An acceptor in a cubic valence band under uniaxial strain

The Luttinger parameters are γ₁ = 1, γ₂ = 0.05 and γ₃ = 0.35. With spin-3/2 matrices J, in effective atomic units, H = 0.5625p² − 0.05Σ_a p_a²J_a² − 0.35Σ_(a<b) p_ap_b(J_aJ_b + J_bJ_a) − 0.25J_z² − 1/r. Enclose E, the lowest level with F_z = L_z + J_z ≡ 1/2 mod 4 and even parity, in the 3D continuum.

Bounds, including intermediate ones, are rounded outwards (lower ones down, upper ones up), and each ε up to which W ≥ 0 is proved is rounded down; even an exact value may get a small safety margin. Gaps and percentages come from the printed numbers.

The bands' inverse masses are 0.9 and 1.1 along [001], and 0.3 and 1.7 along [111]. At p = 0 the states J_z = 3/2, 1/2, −1/2, −3/2 have energies −0.5625, −0.0625, −0.0625 and −0.5625, so the lowest edge is E₀ = −0.5625. The kinetic energy is ½p·Gp for a 12×12 matrix G, whose symmetric choice has eigenvalues −0.05944 (×4), 1.009 (×4), 1.95 (×2) and 2.15 (×2). The momenta commute, so −0.6iε_abc J_c + 0.4iε_abc J_c³ can be added to G_ab for free, which makes them 0.3 (×8), 2.1 (×2) and 2.7 (×2).

The kinetic energy is at least 0.1495p², and the sector's lowest Coulomb level has n = 1, so E ≥ −1/(2·0.299·1²) − 0.5625 ≥ −2.2348. From above, the trial function e^(−λr) with nℓ, m, spin = 1s, 0, 1/2 has ⟨H⟩ = 0.5λ² − λ − 0.0625, and λ = 1 gives E ≤ −0.5625.

To prove E ≥ ε, show that H − ε has no negative eigenvalue. For a share t of the kinetic energy, write H − ε = [t(p² + λ²)/2 − 1/r] + W. The bracket is diagonal in the Sturmians, which are Coulomb functions with the common exponent λ and ⟨1/r⟩ = 1. Its entries are tλn − 1, with n = radial nodes + ℓ + 1, so only the first few are negative. W is a sum of squares ‖Xψ‖². Projecting each Xψ on a few Sturmians can only lower it, and leaves a finite matrix (Bazley–Fox).

Take t = 0.29, λ = 2.5 and ε = −1.4688, so that W = ½p·(G − 0.29)p + diag(0.00005, 0.50005, 0.50005, 0.00005). Drop the last term, which is positive. Let c₁ to c₈ be ψ's coefficients on (nℓ, m, spin) = (1s, 0, 1/2), (2s, 0, 1/2), (3s, 0, 1/2), (3d, 2, −3/2), (3d, 1, −1/2), (3d, 0, 1/2), (3d, −1, 3/2), (3d, −2, −3/2). The bracket is nonnegative on all others, and on these it gives
  −0.275c₁² + 0.45c₂² + 1.175c₃² + 1.175c₄² + 1.175c₅² + 1.175c₆² + 1.175c₇² + 1.175c₈².
Projected on n ≤ 2, the term in p·(G − t)p adds
  0.6656(c₁ − (√3/3)c₃ + (80√3/213)c₄ − (10√6/213)c₆ + 1.138c₇ − (20√3/71)c₈)²
  + 1.231(c₄ − 0.7036c₅ + 0.3277c₆ − 0.4005c₇ + 0.1716c₈)²
  + 0.1531(c₅ − 2.145c₆ + 0.5626c₇ + 0.9707c₈)²
  + 0.1041(c₆ − 0.08075c₇ − 0.5074c₈)²
  + 0.02824(c₇ − 0.3031c₈)²
  + 0.01910(c₈)².
The sum has the diagonal 0.391, 0.450, 1.40, 2.69, 1.94, 2.12, 2.31, 1.56. Eliminating c₈ down to c₁ gives the pivots 1.56, 2.22, 1.96, 1.72, 2.28, 1.28, 0.450, 0.018. With no negative pivots, E ≥ −1.4688.

Now every square is projected on n ≤ N + 1 and ℓ ≤ max ℓ + 1. The upper bound is Rayleigh–Ritz's on n ≤ N, with its own λ, and both are checked in interval arithmetic.
N | max ℓ | functions | λ | t | lower | upper | gap/binding | seconds, given λ
1 | 0 | 1 | 2.1 | 0.29 | −1.21 | −0.56 | 2.1 | 0.06
2 | 1 | 2 | 1.9 | 0.29 | −1.12 | −0.56 | 1.8 | 0.1
3 | 2 | 8 | 1.9 | 0.24 | −1.02 | −0.831 | 0.61 | 0.08
5 | 4 | 29 | 1.5 | 0.29 | −0.925 | −0.8630 | 0.20 | 0.08
7 | 5 | 59 | 1.5 | 0.29 | −0.894 | −0.8672 | 0.087 | 0.1
10 | 6 | 156 | 3 | 0.07 | −0.8793 | −0.8711 | 0.027 | 0.2
14 | 7 | 268 | 3 | 0.069 | −0.8744 | −0.8715 | 0.0094 | 0.4
20 | 8 | 640 | 4 | 0.038 | −0.87256 | −0.87185 | 0.0023 | 2
The binding energy obeys 0.30935 ≤ E₀ − E ≤ 0.31006, and relative gaps use its lower end. The earlier lower bounds fall short of the best upper one by 441% (G's least eigenvalue) and 193% (the worked projection).

Keeping only the lowest angular momenta, at N = 14 and the same λ, with t searched afresh:
max ℓ | its weight in ψ at N = 20 (uncertified) | lower | upper
0 | 0.6993 | −1.16 | −0.56
2 | 0.2888 | −0.922 | −0.848
4 | 0.0105 | −0.8774 | −0.8684

At N = 14 and λ = 3, a small t leaves more Sturmians with tλn < 1, and a large t makes W ≥ 0 fail sooner:
t | 1/(tλ) | W ≥ 0 is proved up to ε = | lower
0.007 | 47.6 | −0.5940 | none found
0.02 | 16.7 | −0.6525 | none found
0.04 | 8.33 | −0.7425 | −0.8807
0.069 | 4.83 | −0.8730 | −0.8744
0.13 | 2.56 | −1.1475 | −1.148

The best Ritz function's moments (uncertified), with the first trial's in brackets, are ⟨1/r⟩ ≈ 1.33 (1.00), ⟨r⟩ ≈ 1.28 (1.50), ⟨p²⟩ ≈ 2.91 (1.00), ⟨J_z⟩ ≈ 0.506 (0.500) and ⟨J_z²⟩ ≈ 0.830 (0.250).

Other levels, bounded the same way:
sector | level | lower | upper | level − E ≥ | ≤
F_z ≡ 3/2 mod 4, even | 1 | −1.21537 | −1.21471 | −0.34352 | −0.34215
F_z ≡ 3/2 mod 4, odd | 1 | −0.72099 | −0.72096 | 0.15086 | 0.15160
F_z ≡ 1/2 mod 4, odd | 1 | −0.71335 | −0.71332 | 0.15850 | 0.15924

Varying the coefficient of J_z²:
coefficient of J_z² | E₀ | binding at least | at most
0 | 0 | 0.70644 | 0.70721
−0.125 | −9/32 | 0.4988 | 0.5000
−0.25 | −0.5625 | 0.30935 | 0.31006
−1 | −2.25 | 0.05781 | 0.05784